Closed-form bounds for a 16-site piece of the square lattice in the Hubbard model

The sites, with one orbital each, lie on a square grid:

 1   2   3   4   5   6
 7       8   9      10
11  12  13  14  15  16

The 19 nearest-neighbour bonds are 1–2–3–4–5–6, 8–9, 11–12–13–14–15–16, 1–7, 3–8, 4–9, 6–10, 7–11, 8–13, 9–14 and 10–16. The Hamiltonian is H = −t Σ hᵢⱼ + U Σ nᵢ↑nᵢ↓, where hᵢⱼ = Σσ (c†ᵢσ cⱼσ + h.c.) hops along a bond. Here t = 1 and U = 1, so energies are in units of t.

We bracket E₀, the lowest energy of this finite lattice model with 16 electrons, from the bond graph and its spectrum. Working figures are rounded, while bounds come from interval arithmetic.

Bounds are rounded outwards (lower ones down, upper ones up), and working figures to the nearest. Gaps and percentages come from the printed bounds, and a percentage after “at least” is rounded down.

The graph is bipartite, with the eight sites 1, 3, 5, 9, 10, 11, 13 and 15 on one sublattice and eight on the other, so by Lieb's theorem the ground state has spin 0. Its adjacency matrix A has no zero eigenvalues, and the eigenvalues are ±x, where y = x² solves y⁸ − 19y⁷ + 139y⁶ − 507y⁵ + 980y⁴ − 974y³ + 445y² − 77y + 4 = 0. So x = 2.66644, 1.82944, 1.80194, 1.67154, 1.24698, 0.81099, 0.44504 and 0.30244. Dropping the repulsion gives E₀ ≥ −2Σx ≥ −21.550.

At half filling the repulsion equals 0.5Σ(nᵢ − 1)². Give each site all of its repulsion and half of each hop. Its d neighbours act as one orbital with hopping √d/2, so that star's lowest energy is 0.25 − √(0.0625 + d). With 10 of degree 2 and six of degree 3, E₀ ≥ −10×1.1862 − 6×1.5000 = −20.8620.

Langer and Mattis's bound splits H − 4 by spin, into two copies of Tσ + 0.25Σsᵢ(nᵢσ − ½), where Tσ is one spin's hopping and sᵢ = 2nᵢ,−σ − 1 = ±1 is conserved. With s the diagonal matrix of those signs, each is at least −½tr√(A² + 0.0625 − 0.25(As + sA)). Changing sign on one sublattice reverses only the last term, so by concavity it can be dropped:
E₀ ≥ 4 − tr√(A² + 0.0625) ≈ 4 − 2(2.6781 + 1.8464 + 1.8192 + 1.6901 + 1.2718 + 0.8486 + 0.5105 + 0.3924) = −18.1142, and the certified bound is E₀ ≥ −18.115.

From above, the free determinant has double occupancy 1/4 on each site, so E₀ ≤ 4 − 2Σx ≤ −17.549.

The free determinant Φ can also be mixed with Σ(nᵢ↑ − ½)(nᵢ↓ − ½)Φ. Φ's bond orders pᵢⱼ = (sign A)ᵢⱼ are 0.651 (1–2), 0.635 (1–7), 0.602 (2–3), 0.488 (3–4), 0.425 (3–8) and 0.545 (8–9) up to symmetry. Before rounding, they have Σp⁴ = 2.351 over all pairs and Σp³ = 3.703 over bonds. By Wick's theorem the new state has norm² v = (16 + 2×2.351)/16 = 1.294, and lies (21.550 + 2×3.703)/(4v) = 5.594 above Φ. This two-state mixture has about −17.550 + 2.797 − √(2.797² + v), and gives E₀ ≤ −17.772.

With the two-state mixture, −18.115 ≤ E₀ ≤ −17.772, a gap of 1.9% of that state's binding energy from separate sites. A matrix-product state of bond dimension 200 reaches −17.803, so at least 9% of that gap is on the upper side. Redoing the closed-form constructions at other U gives:

U | E₀ ≥ | ≤ free determinant | ≤ two-state mixture | gap to the best of these
0.25 | −20.588 | −20.549 | −20.564 | 0.12%
0.5 | −19.698 | −19.549 | −19.606 | 0.47%
2 | −15.549 | −13.549 | −14.357 | 8.3%
3 | −13.544 | −9.549 | −11.164 | 21%
4 | −11.934 | −5.549 | −8.093 | 47%